Two qubits with XY exchange, and one mode with transverse coupling

With Pauli matrices X, Y, Z and an untruncated oscillator a, in units of a's quantum,
H = 0.5(Z₁ + Z₂) − 0.25(X₁X₂ + Y₁Y₂) + a†a + 0.6(X₁ + X₂)(a + a†).
Bound the ground energy E from below, by sums of squares and by constraints on the ground state's moments.

Bounds are rounded outwards (lower ones down, upper ones up). Gaps and percentages come from the printed numbers, unless stated otherwise.

H is real and commutes with Z₁Z₂(−1)^(a†a) and the relabelling (2 → 1, 1 → 2). A Ritz state with up to 16 quanta gives E ≤ −1.879596, which is S ≈ 0.880 below the uncoupled level at −1.000. Dropping the square A†A with A = 0.6(X₁ + X₂) + a leaves −0.72 + 0.5(Z₁ + Z₂) − 0.97X₁X₂ − 0.25Y₁Y₂, so E ≥ −1.9523, a gap of 0.083 S.

Any other squares A†A may be dropped too, if what remains acts on the qubits alone. Letting A combine a, a† and qubit operators of the same symmetry gives −1.8940, closing 80% of that gap. Further terms in A, the best pair first, with the runners-up in brackets:
X₁X₂a and X₁X₂a†: −1.8886, 88% closed (in their place, the pair with Z₁Z₂a would reach about −1.8934 and that with Y₁Y₂a −1.8937).
Y₁Y₂a and Y₁Y₂a†: −1.8822, 96% closed (in their place, the pair with Z₁Z₂a would reach about −1.8822 and that with (Z₁a + Z₂a) −1.8886).
(i(X₁Y₂a + Y₁X₂a)) and (i(X₁Y₂a† + Y₁X₂a†)): −1.8810, 98% closed (in their place, the pair with (Z₁a + Z₂a) would reach about −1.8810 and that with Z₁Z₂a −1.8822).

Allowing every A that is linear in the oscillator is the same as minimizing ⟨H⟩ over moments of degree 2 with all ⟨A†A⟩ ≥ 0, and gives −1.8810. An eigenstate also has ⟨[H, O]⟩ = 0, which that optimum violates. Of the most violated cases, these four gain most, with shares from unrounded bounds:
[H, X₁a] = −0.6 − 0.6X₁X₂ − X₁a + iY₁a + 0.5iZ₁Y₂a has the mean 0.0077. Imposed alone, it closes 3.8% of what is left.
[H, X₁X₂a²] = −1.2(X₁a + X₂a) − 2X₁X₂a² + i(X₁Y₂a² + Y₁X₂a²) has the mean 0.017. Imposed alone, it closes 1.5% of what is left.
[H, iY₁Z₂a] = 0.6(Y₁Y₂ − Z₁Z₂) + 0.5X₂a + X₁Z₂a − iY₁Z₂a + 1.2(Y₁Y₂a² + Y₁Y₂a†a − Z₁Z₂a² − Z₁Z₂a†a) has the mean 0.0077. Imposed alone, it closes under 1% of what is left.
[H, X₁Z₂a] = −0.6Z₂ − 0.6iX₁Y₂ + 0.5iY₂a − X₁Z₂a + iY₁Z₂a − 1.2i(X₁Y₂a² + X₁Y₂a†a) has the mean −7.4e-4. Imposed alone, it closes under 1% of what is left.
A ground state has ⟨O†[H, O]⟩ ≥ 0 as well, since O cannot lower its energy. One case limits the fourth moment:
O = a²: ⟨1.2(X₁a†²a + X₂a†²a) + 2a†²a²⟩ ≤ 0.

In the table O runs over the products whose commutator fits the degree, and ⟨Oᵢ†[H, Oⱼ]⟩ is a positive matrix.
constraints | moments | lower bound | gap/S | time
degree 2: squares | 19 | −1.8810 | 0.0016 | 10 ms
and [H, O] | 19 | −1.88038 | 8.9e-4 | 20 ms
and O†[H, O] | 19 | −1.88038 | 8.9e-4 | 30 ms
degree 4: squares alone | 44 | −1.8810 | 0.0016 | 30 ms
and O†[H, O] for O = a² | 44 | −1.879641 | 5.1e-5 | 30 ms
and [H, O] | 44 | −1.879630 | 3.9e-5 | 30 ms
and O†[H, O] | 44 | −1.879625* | 3.3e-5 | 0.1 s
*Proved, but the solver was too inaccurate to tell whether these constraints give more.
Squares of degree 4 alone gain nothing, as their quartic terms cannot cancel. The solver's residuals are bounded with the ground state's ‖aᵏψ‖ ≤ 1.2ᵏ, which follows from taking those powers for O. Maximizing ⟨H⟩ under the last row's constraints gives E ≤ −1.879550 with no trial state.

With ⟨H⟩ held below the Ritz bound, the sixth row encloses these moments of the equal mixture of ground states:
moment | first row's optimum (uncertified) | proved
⟨Z₁⟩ | −0.385 | [−0.388, −0.386]
⟨X₁X₂⟩ | 0.824 | [0.8249, 0.8259]
⟨Y₁Y₂⟩ | 0.036 | [0.028, 0.030]
⟨X₁a⟩ | −1.032 | [−1.0305, −1.0295]
⟨a²⟩ | 1.238 | [1.2355, 1.2366]
⟨a†a⟩ | 1.196 | [1.192, 1.194]